# Selected configuration interaction with a rigorous bound on everything left out: two N–H σ bonds and one lone pair of ammonia oxide with its N–H5 bond stretched to 1.70 Å

Ammonia oxide (H₃NO, SMILES [NH3+][O-]), with its N–H5 bond stretched from 1.04 to 1.70 Å. Bond lengths in Å: N–H3 1.04. We keep 6 electrons in 5 localized RHF/6-31G* orbitals, and freeze the other 12. Filled in the mean field: 1 = σ(N–H3), 2 = σ(N–H5), 3 = p(O). Empty: 4 = σ*(N–H3), 5 = σ*(N–H5). The exchange integrals (pq|pq) listed below are rounded up, to keep the repulsion positive.

H = Σ h_pq E_pq + ½ Σ (pq|rs) (E_pq E_rs − δ_qr E_ps), where E_pq = a†_p↑ a_q↑ + a†_p↓ a_q↓. It is defined by these rounded integrals, in millihartree, with h_pq = h_qp and (pq|rs) = (qp|rs) = (rs|pq). Any others are zero.
h11 = −3154, h22 = −2512, h33 = −2360, h44 = −2052, h55 = −2146, h12 = −92, h13 = −70, h14 = −321, h15 = −24, h23 = −2, h24 = −11, h25 = −445, h34 = −12, h45 = −5
(11|11) = 786, (11|22) = 439, (11|33) = 308, (11|44) = 675, (11|55) = 405, (22|22) = 543, (22|33) = 281, (22|44) = 396, (22|55) = 502, (33|33) = 758, (33|44) = 296, (33|55) = 317, (44|44) = 652, (44|55) = 369, (55|55) = 513
(12|12) = 29, (13|13) = 4, (14|14) = 168, (15|15) = 22, (23|23) = 1, (24|24) = 18, (25|25) = 165, (34|34) = 9, (35|35) = 5, (45|45) = 15
(11|12) = −3, (11|13) = −12, (11|14) = 66, (11|15) = −3, (11|23) = 1, (11|24) = 25, (11|25) = 150, (11|34) = 26, (11|45) = −2, (22|12) = 33, (22|13) = 3, (22|14) = 93, (22|15) = 23, (22|24) = −5, (22|25) = 53, (22|34) = 9, (22|45) = 1, (33|12) = −4, (33|13) = 12, (33|14) = 40, (33|15) = −6, (33|24) = −8, (33|25) = 58, (33|34) = −45, (33|45) = −15, (44|12) = −10, (44|13) = −12, (44|14) = 6, (44|15) = −6, (44|23) = 2, (44|24) = 22, (44|25) = 130, (44|34) = 28, (44|45) = −5, (55|12) = 21, (55|13) = 4, (55|14) = 90, (55|15) = 15, (55|24) = −8, (55|25) = 11, (55|34) = 2, (55|45) = −3
(12|13) = 1, (12|14) = 18, (12|15) = 24, (12|24) = 12, (12|25) = 7, (12|34) = −1, (12|45) = 15, (13|14) = 11, (13|24) = −3, (13|25) = 2, (13|34) = −2, (13|45) = −2, (14|15) = 7, (14|23) = −1, (14|24) = −16, (14|25) = 59, (14|34) = −8, (14|45) = −8, (15|24) = 12, (15|25) = 2, (15|45) = 15, (23|24) = 1, (23|45) = 1, (24|25) = 2, (24|34) = 2, (24|45) = 14, (25|34) = 4, (25|45) = −8

Proved bounds are rounded outwards, and the gaps between them come from the printed numbers. Means, estimates and other approximate numbers below are rounded one at a time, so a list of them can miss its exact total in the last digit, and one that shows as zero may just be small.

Let E be the lowest energy of 6 electrons with total spin 0. Diagonalizing H among a few configurations gives an upper bound, and second-order perturbation theory estimates what the others add. The aim is to turn that estimate into a lower bound, without using any matrix element between two of the others. Write n1 = E_11, T12 = E_12 + E_21 and so on.

## A cheap bound that depends only on the occupations

Let δn = n − (2, 2, 2, 0, 0), and let X_pq be δn_p for p = q and T_pq for p < q. Let W = ½ Σ (pq|rs) X_pq X_rs, summed over p ≤ q and r ≤ s. Then H − W is a one-electron operator, which is h plus the mean field's Hartree potential, less its Hartree energy and the self-interaction ½ Σ (pr|rq) E_pq:
H − W = −10308 − 592.5 δn1 − 364 δn2 − 54.5 δn3 + 251 δn4 − 58 δn5 − 48 T12 − 60 T13 + 28.5 T14 − 1.5 T15 − 1.5 T23 − 0.5 T24 + 26 T25 − 29.5 T34 − 37.5 T45
Completing the square on each T in W leaves a screened repulsion between the δn alone. Rounded, with its diagonal lowered until an exact Cholesky factorization shows that W − W′ is a sum of squares, it is
W′ = 222.5 δn1² + 212.5 δn2² + 167 δn3² + 183 δn4² + 200 δn5² + 369 δn1 δn2 + 300 δn1 δn3 + 381 δn1 δn4 + 345 δn1 δn5 + 304 δn2 δn3 + 347 δn2 δn4 + 407 δn2 δn5 + 276 δn3 δn4 + 270 δn3 δn5 + 325 δn4 δn5
Squaring a_p ± a_q and its adjoint shows that ±T_pq is at most n_p + n_q, at most 4 − n_p − n_q, and so at most 2. Bound each T in H − W by the first of these if the mean field puts fewer than two electrons in p and q, by the second if it puts more, and otherwise by 2. Then H ≥ M, where
M = −10480 − 484.5 δn1 − 314.5 δn2 + 7 δn3 + 213.5 δn4 − 95.5 δn5 + W′

From here on, write the occupations in a row, and measure energies from that of the mean-field determinant 22200, which is −9921. M is −559 there, so it is a poor bound by itself. But it is positive for most occupations, and only eleven of the 45 ways to occupy the orbitals with this spin have M ≤ 0:
22200: −559, 22110: −278.5, 22101: −564.5, 22011: −171, 22002: −376, 21201: −334.5, 21111: −42, 21102: −313, 20202: −99, 12201: −92.5, 12102: −13

## Completing the square on the coupling

Let P project on some chosen occupations, with all their spin couplings, and Q on the rest. Take an energy L below the M of all the rest, and let D = Q (M − L) Q and C = Q H P. Then
H − L = (D + C)† D⁻¹ (D + C) + Q (H − M) Q + [P (H − L) P − C† D⁻¹ C].
The first two terms are nonnegative, so E ≥ L whenever the small matrix in brackets is. That matrix is second-order perturbation theory, with M in its denominators in place of the true energies. In each round below, the matrix in brackets was checked to be positive in exact arithmetic, and the upper bound, which is the lowest eigenvalue of PHP rounded up, was checked too. We stop if the two bounds differ by less than 1 millihartree plus 12% of the upper bound's size. Start with P as the occupations just listed.

## Round 1

P has twelve states. The upper bound is −36.5, and the highest L that works is −83.8. The lowest eigenvector x of the matrix in brackets has its main weights of about 0.96 on 22200 and 0.04 on 20202.
For the main occupations outside P, the table shows the length v of the part of Hx that has them, the mean energy H̄ of that part, and how much it lowers the energy of x in perturbation theory and in the bound. The table has up to ten of them, those for which its last column is largest.

| occupations | v | H̄ | M | v²/(H̄ − L) | v²/(M − L) |
| --- | --- | --- | --- | --- | --- |
| 22020 | 9.1 | 2076 | 150 | 0.0 | 0.4 |
| 20220 | 14.1 | 1739 | 691 | 0.1 | 0.3 |
| 20211 | 16.8 | 1029 | 238 | 0.3 | 0.9 |
| 12120 | 11.0 | 1509 | 453 | 0.1 | 0.2 |
| 11220 | 21.8 | 1604 | 747 | 0.3 | 0.6 |
| 11211 | 87.2 | 1510 | 390 | 4.8 | 16.0 |
| 11202 | 16.2 | 1040 | 149 | 0.2 | 1.1 |
| 02220 | 164.4 | 1862 | 935 | 13.9 | 26.5 |
| 02202 | 17.0 | 1757 | 529 | 0.2 | 0.5 |
| 00222 | 33.6 | 2598 | 1403 | 0.4 | 0.8 |

Summed over everything outside P, with unrounded values, the energy of x is lowered by about 20.4 in perturbation theory and by 47.6 in the bound.
In the table, the difference is largest for 11211 and 02220, so move those into P.

## Round 2

P has 15 states. The upper bound is −54.7, and the highest L that works is −62.4. The lowest eigenvector x of the matrix in brackets has its main weights of about 0.94 on 22200 and 0.05 on 20202.

| occupations | v | H̄ | M | v²/(H̄ − L) | v²/(M − L) |
| --- | --- | --- | --- | --- | --- |
| 22020 | 9.8 | 2076 | 150 | 0.0 | 0.5 |
| 21210 | 6.8 | 686 | 17.5 | 0.1 | 0.6 |
| 20211 | 14.5 | 1029 | 238 | 0.2 | 0.7 |
| 12210 | 8.2 | 1055 | 163.5 | 0.1 | 0.3 |
| 12120 | 20.9 | 1509 | 453 | 0.3 | 0.8 |
| 11220 | 28.1 | 1604 | 747 | 0.5 | 1.0 |
| 11202 | 17.9 | 1040 | 149 | 0.3 | 1.5 |
| 02211 | 12.7 | 1611 | 674 | 0.1 | 0.2 |
| 02202 | 15.9 | 1757 | 529 | 0.1 | 0.4 |
| 00222 | 58.0 | 2598 | 1403 | 1.3 | 2.3 |

Summed over everything outside P, with unrounded values, the energy of x is lowered by about 3.1 in perturbation theory and by 8.8 in the bound.
In the table, the difference is largest for 22020, 21210, 20211, 12120, 11220, 11202, 02202 and 00222, so move those into P.

## Round 3

P has 23 states. The upper bound is −56.9, and the highest L that works is −58.1. The lowest eigenvector x of the matrix in brackets has its main weights of about 0.94 on 22200 and 0.04 on 20202.

Summed over everything outside P, with unrounded values, the energy of x is lowered by about 0.4 in perturbation theory and by 1.2 in the bound.
The two bounds are now close, so stop here.

## Result

So −9979.1 ≤ E ≤ −9977.9 is proved for this Hamiltonian. The window is 1.2 millihartree wide, against the 56.9 by which the upper bound lies below the mean-field determinant. Diagonalizing in floating point gives E ≈ −9978.4, which isn't part of the proof.

# The same method for 8 electrons in 6 orbitals of fulminic acid with its C–N–O angle at 100°

Fulminic acid (CHNO, SMILES C#[N+][O-]), with its C–N–O angle set to 100°. It lies in the xy plane. Bond lengths in Å: C–N 1.15; N–O 1.18. We keep 8 electrons in 6 delocalized RHF/6-31G* orbitals, named by their main parts, and freeze the other 14. Filled in the mean field: 1 = σ(N–O), 2 = πz(C–N) + pz(O), 3 = p(O), 4 = πz(C–N) − pz(O). Empty: 5 = πz*(C–N–O), 6 = σ*(N–O). The exchange integrals (pq|pq) listed below are rounded up, to keep the repulsion positive.

H = Σ h_pq E_pq + ½ Σ (pq|rs) (E_pq E_rs − δ_qr E_ps), where E_pq = a†_p↑ a_q↑ + a†_p↓ a_q↓. It is defined by these rounded integrals, in units of 10 millihartree, with h_pq = h_qp and (pq|rs) = (qp|rs) = (rs|pq). Any others are zero.
h11 = −544, h22 = −400, h33 = −426, h44 = −355, h55 = −325, h66 = −381, h13 = 4, h16 = 36, h24 = 56, h25 = 9, h36 = −3, h45 = 50
(11|11) = 90, (11|22) = 58, (11|33) = 62, (11|44) = 49, (11|55) = 54, (11|66) = 81, (22|22) = 51, (22|33) = 48, (22|44) = 46, (22|55) = 50, (22|66) = 56, (33|33) = 70, (33|44) = 48, (33|55) = 40, (33|66) = 61, (44|44) = 48, (44|55) = 43, (44|66) = 49, (55|55) = 56, (55|66) = 54, (66|66) = 79
(12|12) = 6, (13|13) = 6, (14|14) = 3, (15|15) = 3, (16|16) = 20, (23|23) = 2, (24|24) = 14, (25|25) = 12, (26|26) = 3, (34|34) = 2, (35|35) = 1, (36|36) = 4, (45|45) = 10, (46|46) = 2, (56|56) = 4
(11|13) = −3, (11|16) = −2, (11|24) = −11, (11|25) = −7, (11|45) = −10, (22|24) = −4, (22|25) = −4, (22|45) = −5, (33|13) = −1, (33|16) = −14, (33|24) = −15, (33|25) = 4, (33|36) = 1, (33|45) = −11, (44|16) = −6, (44|24) = −4, (44|25) = 4, (44|36) = 1, (44|45) = −2, (55|16) = 7, (55|24) = 3, (55|25) = −9, (55|45) = −2, (66|13) = −3, (66|16) = −3, (66|24) = −11, (66|25) = −6, (66|36) = 1, (66|45) = −11
(12|14) = −3, (12|15) = −1, (12|46) = 2, (12|56) = −3, (13|24) = 2, (13|25) = 1, (13|36) = −3, (13|45) = 2, (14|26) = 1, (14|46) = −2, (14|56) = 1, (15|26) = −2, (15|56) = 2, (16|24) = 9, (16|25) = −9, (16|36) = −1, (16|45) = 4, (23|34) = −1, (23|35) = 1, (24|25) = −3, (24|36) = −1, (24|45) = 9, (25|45) = 2, (26|46) = −1, (26|56) = −1, (34|35) = −1, (36|45) = −1, (46|56) = −1

Let E be the lowest energy of 8 electrons with total spin 0.

## A cheap bound that depends only on the occupations

Let δn = n − (2, 2, 2, 2, 0, 0), and let X_pq be δn_p for p = q and T_pq for p < q. Let W = ½ Σ (pq|rs) X_pq X_rs, summed over p ≤ q and r ≤ s. Then H − W is a one-electron operator, which is h plus the mean field's Hartree potential, less its Hartree energy and the self-interaction ½ Σ (pr|rq) E_pq:
H − W = −2068 − 90 δn1 − 38 δn2 − 12.5 δn3 − 12.5 δn4 + 6 δn5 + 57 δn6 − 1.5 T13 − 4 T16 − 6.5 T24 + 5.5 T25 − 1.5 T45
Completing the square on each T in W leaves a screened repulsion between the δn alone. Rounded, with its diagonal lowered until an exact Cholesky factorization shows that W − W′ is a sum of squares, it is
W′ = 36 δn1² + 23 δn2² + 25 δn3² + 22 δn4² + 24 δn5² + 31.5 δn6² + 51 δn1 δn2 + 51 δn1 δn3 + 49 δn1 δn4 + 50 δn1 δn5 + 65 δn1 δn6 + 43 δn2 δn3 + 46 δn2 δn4 + 47 δn2 δn5 + 49 δn2 δn6 + 43 δn3 δn4 + 43 δn3 δn5 + 49 δn3 δn6 + 46 δn4 δn5 + 48 δn4 δn6 + 50 δn5 δn6
Squaring a_p ± a_q and its adjoint shows that ±T_pq is at most n_p + n_q, at most 4 − n_p − n_q, and so at most 2. Bound each T in H − W by the first of these if the mean field puts fewer than two electrons in p and q, by the second if it puts more, and otherwise by 2. Then H ≥ M, where
M = −2090 − 88.5 δn1 − 31.5 δn2 − 11 δn3 − 6 δn4 + 6 δn5 + 57 δn6 + W′

From here on, write the occupations in a row, and measure energies from that of the mean-field determinant 222200, which is −2013. M is −77 there, so it is a poor bound by itself. But it is positive for most occupations, and only twelve of the 90 ways to occupy the orbitals with this spin have M ≤ 0:
222200: −77, 222110: −65, 222101: −8.5, 222020: −53, 221210: −54, 221201: −1.5, 221120: −40, 220220: −19, 212210: −39.5, 212120: −26.5, 211220: −15.5, 202220: −2

## Completing the square on the coupling

In each round below, the matrix in brackets was checked to be positive in exact arithmetic, and the upper bound, which is the lowest eigenvalue of PHP rounded up, was checked too. Start with P as the occupations just listed.

## Round 1

P has twelve states. The upper bound is −2.46, and the highest L that works is −7.45. The lowest eigenvector x of the matrix in brackets has its main weights of about 0.98 on 222200.

| occupations | v | H̄ | M | v²/(H̄ − L) | v²/(M − L) |
| --- | --- | --- | --- | --- | --- |
| 222002 | 1.47 | 183.0 | 71 | 0.01 | 0.03 |
| 221111 | 1.84 | 132.5 | 12.5 | 0.02 | 0.17 |
| 220202 | 3.93 | 181.0 | 89 | 0.08 | 0.16 |
| 212102 | 1.60 | 209.0 | 97.5 | 0.01 | 0.02 |
| 202202 | 2.67 | 214.0 | 122 | 0.03 | 0.06 |
| 122111 | 8.39 | 213.1 | 84 | 0.32 | 0.77 |
| 122021 | 2.29 | 250.0 | 97 | 0.02 | 0.05 |
| 112211 | 15.93 | 236.8 | 110.5 | 1.04 | 2.15 |
| 022220 | 2.28 | 244.0 | 152 | 0.02 | 0.03 |
| 022202 | 19.77 | 315.0 | 224 | 1.21 | 1.69 |

Summed over everything outside P, with unrounded values, the energy of x is lowered by about 2.82 in perturbation theory and by 5.21 in the bound.
In the table, the difference is largest for 122111, 112211 and 022202, so move those into P.

## Round 2

P has 17 states. The upper bound is −4.77, and the highest L that works is −5.55. The lowest eigenvector x of the matrix in brackets has its main weights of about 0.97 on 222200 and 0.02 on 222020.

| occupations | v | H̄ | M | v²/(H̄ − L) | v²/(M − L) |
| --- | --- | --- | --- | --- | --- |
| 222002 | 1.34 | 183.0 | 71 | 0.01 | 0.02 |
| 221111 | 1.63 | 132.4 | 12.5 | 0.02 | 0.15 |
| 220202 | 3.57 | 181.0 | 89 | 0.07 | 0.13 |
| 202202 | 2.58 | 214.0 | 122 | 0.03 | 0.05 |
| 122201 | 1.35 | 174.0 | 71 | 0.01 | 0.02 |
| 122021 | 3.78 | 250.0 | 97 | 0.06 | 0.14 |
| 112121 | 3.83 | 278.0 | 124.5 | 0.05 | 0.11 |
| 022220 | 2.34 | 244.0 | 152 | 0.02 | 0.03 |
| 022022 | 3.36 | 389.0 | 252 | 0.03 | 0.04 |
| 002222 | 3.50 | 426.0 | 307 | 0.03 | 0.04 |

Summed over everything outside P, with unrounded values, the energy of x is lowered by about 0.36 in perturbation theory and by 0.82 in the bound.
In the table, the difference is largest for 221111, 220202, 122021 and 112121, so move those into P.

## Round 3

P has 23 states. The upper bound is −4.93, and the highest L that works is −5.22. The lowest eigenvector x of the matrix in brackets has its main weights of about 0.97 on 222200.

Summed over everything outside P, with unrounded values, the energy of x is lowered by about 0.16 in perturbation theory and by 0.29 in the bound.
The two bounds are now close, so stop here.

## Result

So −2018.22 ≤ E ≤ −2017.93 is proved for this Hamiltonian. The window is 0.29 wide (about 2.9 millihartree), against the 4.93 by which the upper bound lies below the mean-field determinant. Diagonalizing in floating point gives E ≈ −2018.09, which isn't part of the proof.